A bound from hypervirial identities for a Coulomb-plus-quadratic potential in three dimensions

(a) A particle in three dimensions has H = −∇² + V with V = r²/2 − 2/r (ħ²/2m = 1). E₀ is its lowest energy with angular momentum ℓ = 3. Bound E₀ from below using only the relations between the moments of an eigenstate.
(b) As in (a), with V = r² − 2/r.
(c) As in (a), with V = 9r² − 2/r.

Bounds are rounded outwards (lower ones down, upper ones up). Gaps and percentages come from the rounded numbers as printed.

(a) Writing ψ = r³Yf(r), with Y a spherical harmonic, makes f a radial function in 9 dimensions, with ∇²f = f″ + 8f′/r and weight r⁸.

In an eigenstate the commutator of H with rⁿ⁺¹ d/dr averages to zero. Eliminating f′² by the equation of motion leaves E⟨rⁿ⟩ = ⟨rⁿV + rⁿ⁺¹V′/(2n + 2)⟩ − (n(n − 7)(n + 7)/(4(n + 1)))⟨rⁿ⁻²⟩. A combination of these reads E⟨w⟩ = ⟨wU⟩, and if its weight w(r) is positive then E ≥ inf U.

Here
  n = 1: E⟨r⟩ = ⟨3r³/4 − 3/2 + 6/r⟩
The weight w = r gives wU = 3r³/4 − 3/2 + 6/r, and
  r²(U − 13/4) = 3r⁴/4 − 13r²/4 − 3r/2 + 6 = (r − 5/3)²(3r²/4 + 5r/2 + 2/3) + (7/3)(r − 4/3)² ≥ 0
so E₀ ≥ 13/4 = 3.25.

Upper bound. The mean energy of any trial state is at least E₀. The state f = e^(−a²r²/2) has ⟨rⁿ⁺²⟩/⟨rⁿ⟩ = (n + 9)/(2a²) and ⟨r⟩ = 128/(35√π·a), and kinetic energy 9a²/2. So ⟨H⟩ = 9a²/2 + 9/(4a²) − 64a/(35√π), which has a minimum near a = 0.871, and a = 7/8 gives E₀ ≤ 441/128 + 144/49 − 8/(5√π) < 5.4814.

So 3.2500 ≤ E₀ ≤ 5.4814, a gap of 65% of the kinetic energy (3.42). Numerically (uncertified) E₀ ≈ 5.47903. On the same scale the lower bound misses it by 65%, and the upper by 0.069%.

(b) Here
  n = 1: E⟨r⟩ = ⟨3r³/2 − 3/2 + 6/r⟩
The weight w = r gives wU = 3r³/2 − 3/2 + 6/r, and
  r²(U − 19/4) = 3r⁴/2 − 19r²/4 − 3r/2 + 6 = (r − 4/3)²(3r²/2 + 4r + 13/4) + r/18 + 2/9 ≥ 0
so E₀ ≥ 19/4 = 4.75.

Upper bound. The state f = e^(−a²r²/2) has ⟨rⁿ⁺²⟩/⟨rⁿ⟩ = (n + 9)/(2a²) and ⟨r⟩ = 128/(35√π·a), and kinetic energy 9a²/2. So ⟨H⟩ = 9a²/2 + 9/(2a²) − 64a/(35√π), which has a minimum near a = 1.03, and a = 1 gives E₀ ≤ 9/2 + 9/2 − 64/(35√π) = 9 − 64/(35√π) < 7.97.

So 4.75 ≤ E₀ ≤ 7.97, a gap of 67% of the kinetic energy (4.78). Numerically (uncertified) E₀ ≈ 7.951. On the same scale the lower bound misses it by 67%, and the upper by 0.40%.

(c) Here
  n = 1: E⟨r⟩ = ⟨27r³/2 − 3/2 + 6/r⟩
The weight w = r gives wU = 27r³/2 − 3/2 + 6/r, and
  r²(U − 16) = 27r⁴/2 − 16r² − 3r/2 + 6 = (27/2)(r² − 5/8)² + (7/8)(r − 6/7)² + 75/896 ≥ 0
so E₀ ≥ 16.

Upper bound. The state f = e^(−a²r²/2) has ⟨rⁿ⁺²⟩/⟨rⁿ⟩ = (n + 9)/(2a²) and ⟨r⟩ = 128/(35√π·a), and kinetic energy 9a²/2. So ⟨H⟩ = 9a²/2 + 81/(2a²) − 64a/(35√π), which has a minimum near a = 1.76, and a = 7/4 gives E₀ ≤ 441/32 + 648/49 − 16/(5√π) < 25.201.

So 16.000 ≤ E₀ ≤ 25.201, a gap of 66% of the kinetic energy (14.0). Numerically (uncertified) E₀ ≈ 25.1960. On the same scale the lower bound misses it by 66%, and the upper by 0.036%.